Laser alignment of chlorobenzene at 5 GW/cm²

Treat chlorobenzene (SMILES Clc1ccccc1) as a rigid rotor with polarizabilities 16.57, 13.01 and 7.49 Å³ along its principal axes of inertia a, b and c (B3LYP/def2-SVPD), in a linearly polarized, nonresonant laser. With no angular momentum about the polarization, a state is a function of the polarization's direction n = (x, y, z) in that frame. In GHz, with L = −i n×∇ on the unit sphere, rounded rotational constants, a coupling of 0.3163 per Å³·GW/cm² and an isotropic shift dropped,

H = 5.65 L_x² + 1.56 L_y² + 1.22 L_z² − 14.4x² − 8.7y².

Ignoring nuclear spin, bound the ground level E, the distance δ to the lowest level that is odd under n → −n, and the alignment ⟨x²⟩. All claims are about this model, not about experiment.

Bounds, including derived ones, are rounded outwards (lower ones down, upper ones up). Percentages come from the printed numbers.

Write X = x², Y = y² and Z = z², so that X + Y + Z = 1. Since ‖(iL_x − w·yz)ψ‖² ≥ 0, L_x² ≥ w(Z − Y) − w²YZ for any real w, and cyclically for the other axes. The choices w = (−0.44, 2.2, −1.75) give

5.65 L_x² ≥ −2.486(Z − Y) − 1.09384YZ,
1.56 L_y² ≥ 3.432(X − Z) − 7.5504ZX,
1.22 L_z² ≥ −2.135(Y − X) − 3.73625XY,

so H ≥ U ≈ −8.833X − 8.349Y − 5.918Z − 1.0938YZ − 7.5504ZX − 3.7363XY. A quadratic on a triangle is lowest at a corner, or at a stationary point of an edge or of the inside. The corners give −8.8330, −8.3490 and −5.9180, and the stationary points −9.5445 at (0.693, 0, 0.307), −9.5407 at (0.565, 0.435, 0) and −9.5573 at (0.625, 0.208, 0.166). Hence E ≥ −9.558, where the potential alone gives −14.4.

The table shows what each square is worth, with the other w's optimized again. If the w's add to zero, U is the local energy of the exponential of a quadratic form, as in Barta's method. Slack is the distance to the best upper bound below, −8.98144681, relative to the zero-point energy 5.42.

choice | bound | slack
all three free | −9.558 | 11%
sum zero: (−0.44, 2.2, −1.76) | −9.560 | 11%
without 5.65 L_x² | −9.878 | 17%
without 1.56 L_y² | −10.96 | 37%
without 1.22 L_z² | −10.49 | 28%

Here the third free parameter gains almost nothing over Barta's form.

From above, |x|² has ⟨x²⟩ = 5/7 and energy 2.78·4/3 − 14.4·5/7 − 8.7/7, so E ≤ −7.821, too high by 21% of the zero-point energy. To converge, keep the spherical harmonics of one parity up to degree J (Ritz's upper bound), and among the rest replace the potential by −14.4. That lowers H and leaves only degree J + 2 coupled, while higher degrees lie above 1.22(J + 4)(J + 5) − 14.4.

J (even, odd) | E | odd level | δ | time
0, 1 | [−10.1, −7.7] | [−8.31, −7.59] | [−0.7, 2.6] | 10 ms
2, 3 | [−8.990, −8.945] | [−8.0885, −8.0823] | [0.856, 0.908] | 10 ms
4, 5 | [−8.98147, −8.98128] | [−8.087643, −8.087628] | [0.89363, 0.89385] | 10 ms
6, 7 | [−8.98144705, −8.98144681] | [−8.087641803, −8.087641790] | [0.893805, 0.893806] | 20 ms

This passes the three squares at J = 2. Without the laser δ would be 2.78, so it is now 0.32 of that. E is concave in the coefficient 14.4 of −x², with slope −⟨x²⟩. It is at least −8.92507 at 14.3 and −9.03806 at 14.5, and at most −8.98144 midway. So (−8.92507 + 8.98144)/0.1 ≤ ⟨x²⟩ ≤ (−8.98144 + 9.03806)/0.1, and the a axis of chlorobenzene has 0.5637 ≤ ⟨x²⟩ ≤ 0.5662. The last Ritz state has means (0.565, 0.236, 0.199) for (X, Y, Z), uncertified.

Gaps and ratios use the printed bounds unless stated. Intermediate decimals and uncertified values are each rounded from full precision.